A donor in a parabolic wire

The confinement has ω_x = 0.75 and ω_y = 0.75. In effective atomic units and without spin, H = ½p² + (9/32)x² + (9/32)y² − 1/r. Enclose E, the lowest level with L_z = m = 2 and even parity under z → −z, in the 3D continuum.

Bounds, including intermediate ones, are rounded outwards (lower ones down, upper ones up). Gaps and percentages come from the printed numbers.

Expanded, H = H₀ − 1/r with H₀ = ½p² + (9/32)ρ², where ρ² = x² + y². Its transverse frequency is 0.75. Its spectrum in the sector starts at E₀ = 3·0.75 = 2.25.

Dropping the harmonic terms leaves the Coulomb level n = 3, so E ≥ −1/18. The tangent (9/32)ρ² ≥ 1.4309 − 1.82/ρ² turns |m| = 2 into 0.6 and n into 1.6, so E ≥ 1.2355. Giving 0.1p² to the attraction puts its level n = 3 at −(1/18)/0.2. Then H₀ − 0.1p² starts at 2.25·√0.8 ≥ 2.0124. Together, E ≥ 1.7346. From above, the trial function r² e^(−λr) with nℓ = 3d has ⟨H⟩ = 0.5λ² − (1/3)λ + 3.375/λ², and λ = 1.7 gives E ≤ 2.0462.

To prove E ≥ ε, show that H − ε has no negative eigenvalue. For a share t of the kinetic energy, write H − ε = [t(p² + λ²)/2 − 1/r] + W. The bracket is diagonal in the Sturmians, which are Coulomb functions with the common exponent λ and ⟨1/r⟩ = 1. Its entries are tλn − 1, with n = radial nodes + ℓ + 1, so only the first few are negative. If W ≥ 0, then W ≥ WP(PWP)⁻¹PW for any projector P (Aronszajn), and with P on a few Sturmians that leaves a finite matrix. For one function φ, with w = ⟨s, Wφ⟩ on each Sturmian s, the determinant changes sign, so that one negative eigenvalue is lifted, if ⟨φ, Wφ⟩ + Σw²/(tλn − 1) < 0. Sturmians left out of a table have w = 0.

Take t = 0.17, λ = 1.8 and ε = 1.774. Then H₀ − 0.085p² starts at 2.25·√0.83 ≥ 2.0498. That is at least ε + tλ²/2 = 2.0494, so W ≥ 0. For the single Sturmian φ with nℓ = 3d,
  Wφ = [4.482/r − 3.394 + (9/32)ρ²]φ.
The table has each operator's element between s and φ at λ = 1. By scaling, w is their sum with the weights −3.394/1.8 ≈ −1.885556 and 0.28125/1.8³ ≈ 0.04822531, plus 4.482 for s = φ.
s (nℓ) | overlap | ρ² | w | tλn − 1 | w²/(tλn − 1)
3d | 3 | 36 | 0.56144 | −0.082 | −3.8441
4d | −√6/2 | −18√6 | 0.18303 | 0.224 | 0.14955
5d | 0 | 36√21/7 | 1.1366 | 0.53 | 2.4375
5g | 0 | −30√7/7 | −0.54682 | 0.53 | 0.56417
6d | 0 | −9√14/7 | −0.23200 | 0.836 | 0.064383
6g | 0 | 3√70/7 | 0.17292 | 0.836 | 0.035767
The last column and ⟨φ, Wφ⟩ = 0.56144 add up to −0.031 < 0. That lifts the bracket's only negative entry, so E ≥ 1.774.

A mixture φ = Σ c·s does better, at t = 0.14, λ = 2 and ε = 1.798. Then H₀ − 0.07p² starts at 2.25·√0.86 ≥ 2.0865. That covers ε + tλ²/2 = 2.078. With ⟨X⟩ for ⟨s, Xφ⟩ at λ = 2,
  w = ⟨s, Wφ⟩ = 1.72·n·c − 3.798⟨1⟩ + 0.28125⟨ρ²⟩.
s (nℓ) | c | ⟨1⟩ | ⟨ρ²⟩ | w | tλn − 1 | w²/(tλn − 1)
3d | 20 | 33.062 | 108.83 | 8.239 | −0.16 | −424.3
4d | −5 | −20.377 | −143.08 | 2.751 | 0.12 | 63.07
5d | −2 | −0.3229 | 67.04 | 2.881 | 0.4 | 20.75
5g | 2 | 5.0000 | −11.985 | −5.161 | 0.4 | 66.59
6d | 0 | 2.4495 | 12.413 | −5.812 | 0.68 | 49.68
6g | 0 | −1.581 | −12.49 | 2.492 | 0.68 | 9.132
7d | 0 | 0 | −22.24 | −6.255 | 0.96 | 40.76
7g | 0 | 0 | 15.77 | 4.435 | 0.96 | 20.49
7i | 0 | 0 | −12.486 | −3.512 | 0.96 | 12.85
8d | 0 | 0 | 5.746 | 1.616 | 1.24 | 2.106
8g | 0 | 0 | −4.414 | −1.241 | 1.24 | 1.2
8i | 0 | 0 | 3.337 | 0.9385 | 1.24 | 0.71
Here Σ cw = 134.9 and the last column sums to −137.0. Their total is negative, so E ≥ 1.798.

Now P takes all Sturmians with n ≤ N. The upper bound is Rayleigh–Ritz's in the same shells, with its own λ, and both are checked in interval arithmetic.
N | functions | λ | t | lower | upper | gap/binding | seconds, given λ
3 | 1 | 1.9 | 0.16 | 1.773 | 2.05 | 0.66 | 0.008
4 | 2 | 2.4 | 0.114 | 1.783 | 1.95 | 0.40 | 0.009
5 | 4 | 2 | 0.141 | 1.802 | 1.871 | 0.17 | 0.01
7 | 9 | 2 | 0.136 | 1.817 | 1.8405 | 0.056 | 0.01
9 | 16 | 3 | 0.0748 | 1.8275 | 1.8348 | 0.017 | 0.01
12 | 30 | 3 | 0.074 | 1.83121 | 1.83248 | 0.0030 | 0.01
16 | 56 | 2.5 | 0.097 | 1.831847 | 1.831971 | 3.0e-4 | 0.01
22 | 110 | 2.5 | 0.097 | 1.8319170 | 1.8319226 | 1.3e-5 | 0.02
30 | 210 | 3 | 0.074 | 1.831920941 | 1.831921029 | 2.1e-7 | 0.06
λ and t are only roughly tuned in each row, so a row can do worse than an earlier bound. The binding energy obeys 0.418078971 ≤ E₀ − E ≤ 0.418079059, and relative gaps use its lower end. The earlier lower bounds fall short of the best upper one by 451% (free atom), 143% (tangent), 23% (shared kinetic energy), 14% (one-function projection) and 8.1% (mixture).

Keeping only the lowest angular momenta, at N = 22 and the same λ, with t searched afresh:
max ℓ | its weight in ψ at N = 30 (uncertified) | lower | upper
2 | 0.8647 | 1.798 | 1.913
4 | 0.1099 | 1.821 | 1.852
6 | 0.0201 | 1.8282 | 1.8374
8 | 0.0041 | 1.8306 | 1.8336
10 | 9.2e-4 | 1.83151 | 1.83242

The best Ritz function's moments (uncertified), with the first trial's in brackets, are ⟨1/r⟩ ≈ 0.488 (0.567), ⟨ρ²⟩ ≈ 3.69 (4.15) and ⟨z²⟩ ≈ 2.20 (0.692).

Other levels, bounded the same way:
sector | level | lower | upper | level − E ≥ | ≤
m = 0, even in z | 1 | −0.18536 | −0.18535 | −2.01729 | −2.01727
m = 0, odd in z | 1 | 0.46809 | 0.46810 | −1.36384 | −1.36382
m = 1, even in z | 1 | 0.96465 | 0.96466 | −0.86728 | −0.86726

The sector's lowest level of H + gρ² is concave in g, and its slope is the mean ⟨ρ²⟩. So the chords between lower bounds at ±g and E ≤ 1.831921029 enclose that mean.
g | lower at g | lower at −g | mean ≥ | ≤
0.08 | 2.109575979 | 1.513362925 | 3.47 | 3.99
0.008 | 1.861248928 | 1.802193852 | 3.665 | 3.716
0.0008 | 1.834871426 | 1.828966467 | 3.6879 | 3.6933